Kr¹⁰⁺ with a weaker or stronger exclusion principle

Kr¹⁰⁺ (iron-like krypton) has 26 electrons and a fixed nucleus, with H = Σᵢ(−½∇ᵢ² − 36/rᵢ) + W (continuum, nonrelativistic, atomic units), where W sums 1/rᵢⱼ over 325 pairs. Suppose that the electrons were fermions with g spin states: g = 2 is the real case, and g = 26 has the same lowest energy as bosons. Bound the lowest energy E(g) for g = 1, 2, 3, 5, 6 and 26.

Bounds on energies and on their ratios are rounded outwards (lower ones down, upper ones up). Gaps and percentages come from the printed numbers.

Without W, shell n holds gn² particles at −648/n²:

g | shell populations | Σ 1/(2n²) | E(g) ≥
1 | 1, 4, 9, 12 | 15/8 | −2430.0
2 | 2, 8, 16 | 26/9 | −3744.0
3 | 3, 12, 11 | 65/18 | −4680.0
5 | 5, 20, 1 | 91/18 | −6552.0
6 | 6, 20 | 11/2 | −7128.0
26 | 26 | 13 | −16848.0

Smearing the 26 electrons to Gaussians of width s lowers their repulsion, and their difference from a screening charge (charges q shaped like exp(−r²/a²)) has a positive Coulomb energy. Dropping that square gives Onsager's inequality W ≥ Σᵢu(rᵢ) − D, with u(r) = maxₛ[Σq erf(r/√(a² + s²))/r − 1/(√(2π)s)] and D = ΣΣqq′/√(π(a² + a′²)). That leaves independent electrons, whose lowest levels we add up. This holds for every g, with g(2l + 1) places in each level of −½∇² − 36/r + u.

For g = 1, (q, a) = (1.1, 0.057), (3.5, 0.14), (7.9, 0.33), (13.4, 0.84) gives D ≤ 563.42 and, per electron, the lower bounds 1s −571.06, 2s −100.30, 2p³ −97.14, 3s −27.78, 3p³ −26.16, 3d⁵ −22.93, 4s −9.94, 4p³ −9.22, 4d⁵ −7.83, 4f³ −6.00, so E(1) ≥ −1278.44 − 563.42 ≥ −1841.9. Hartree–Fock for 1s 2s 2p³ 3s 3p³ 3d⁵ 4s 4p³ 4d⁵ 4f³ gives E(1) ≤ −1805.1.

For g = 2, (q, a) = (1.7, 0.042), (5.7, 0.12), (9.6, 0.33), (8.9, 0.55) gives D ≤ 904.48 (the unrounded sum of self-energies near 27.5, 108, 111, 57.5 and cross terms near 86.0, 55.4, 31.0, 176, 102, 150) and, per electron, the lower bounds 1s² −530.30, 2s² −78.54, 2p⁶ −72.70, 3s² −18.76, 3p⁶ −16.56, 3d⁸ −12.50, so E(2) ≥ −1890.76 − 904.48 ≥ −2795.3. Hartree–Fock for [Ar] 3d⁸ gives E(2) ≤ −2715.6.

For g = 3, (q, a) = (2.2, 0.036), (6.4, 0.11), (6.2, 0.21), (11, 0.52) gives D ≤ 1105.49 and, per electron, the lower bounds 1s³ −502.82, 2s³ −68.92, 2p⁹ −61.15, 3s³ −17.18, 3p⁸ −14.83, so E(3) ≥ −2435.75 − 1105.49 ≥ −3541.3. Hartree–Fock for 1s³ 2s³ 2p⁹ 3s³ 3p⁸ gives E(3) ≤ −3427.4.

For g = 5, (q, a) = (2.7, 0.029), (3.1, 0.067), (15.5, 0.17), (4.6, 0.38) gives D ≤ 1715.17 and, per electron, the lower bounds 1s⁵ −449.03, 2s⁵ −47.51, 2p¹⁵ −37.38, 3s −12.64, so E(5) ≥ −3056.04 − 1715.17 ≥ −4771.3. Hartree–Fock for 1s⁵ 2s⁵ 2p¹⁵ 3s gives E(5) ≤ −4583.6.

For g = 6, (q, a) = (2.2, 0.025), (3.7, 0.052), (13.3, 0.16), (6.8, 0.29) gives D ≤ 1842.53 and, per electron, the lower bounds 1s⁶ −436.22, 2s⁶ −44.83, 2p¹⁴ −34.50, so E(6) ≥ −3369.30 − 1842.53 ≥ −5211.9. Hartree–Fock for 1s⁶ 2s⁶ 2p¹⁴ gives E(6) ≤ −5002.5.

For g = 26, (q, a) = (3.7, 0.019), (14, 0.041), (8.2, 0.083) gives D ≤ 5612.61 (the unrounded sum of self-energies near 287, 1907, 323 and cross terms near 1293, 402, 1399) and, per electron, the lower bounds 1s²⁶ −212.89, so E(26) ≥ −5535.14 − 5612.61 ≥ −11147.8. Hartree–Fock for 1s²⁶ gives E(26) ≤ −10446.0. By hand, 26 copies of exp(−ζr) with ζ = 36 − 5 × 25/16 = 28.1875 give −26ζ²/2 ≤ −10328.9.

Each gap, split by evaluating the steps in the determinant, against its exchange and self-interaction energy X (uncertified):

g | gap | gap/upper bound's size | smearing loss | dropped square | the rest | X | gap/X
1 | 36.8 | 2.0% | 13.6 | 22.7 | 0.5 | 68.7 | 0.54
2 | 79.7 | 2.9% | 35.3 | 43.5 | 0.9 | 87.5 | 0.91
3 | 113.9 | 3.3% | 51.9 | 60.5 | 1.5 | 97.5 | 1.2
5 | 187.7 | 4.1% | 84.5 | 101.1 | 2.1 | 122 | 1.5
6 | 209.4 | 4.2% | 94.2 | 112.6 | 2.6 | 127 | 1.6
26 | 701.8 | 6.7% | 285.4 | 407.3 | 9.1 | 219 | 3.2

Thomas–Fermi theory would make E proportional to g^(2/3), which ratios of the bounds can test.

g | (g/2)^(2/3) | E(g)/E(2), certified | that scaling is
1 | 0.630 | 0.645 to 0.679 | too small
3 | 1.310 | 1.226 to 1.305 | too large
5 | 1.842 | 1.639 to 1.757 | too large
6 | 2.080 | 1.789 to 1.920 | too large
26 | 5.529 | 3.736 to 4.106 | too large

So the exclusion principle costs Kr¹⁰⁺ between 7650.7 and 8432.2 hartree.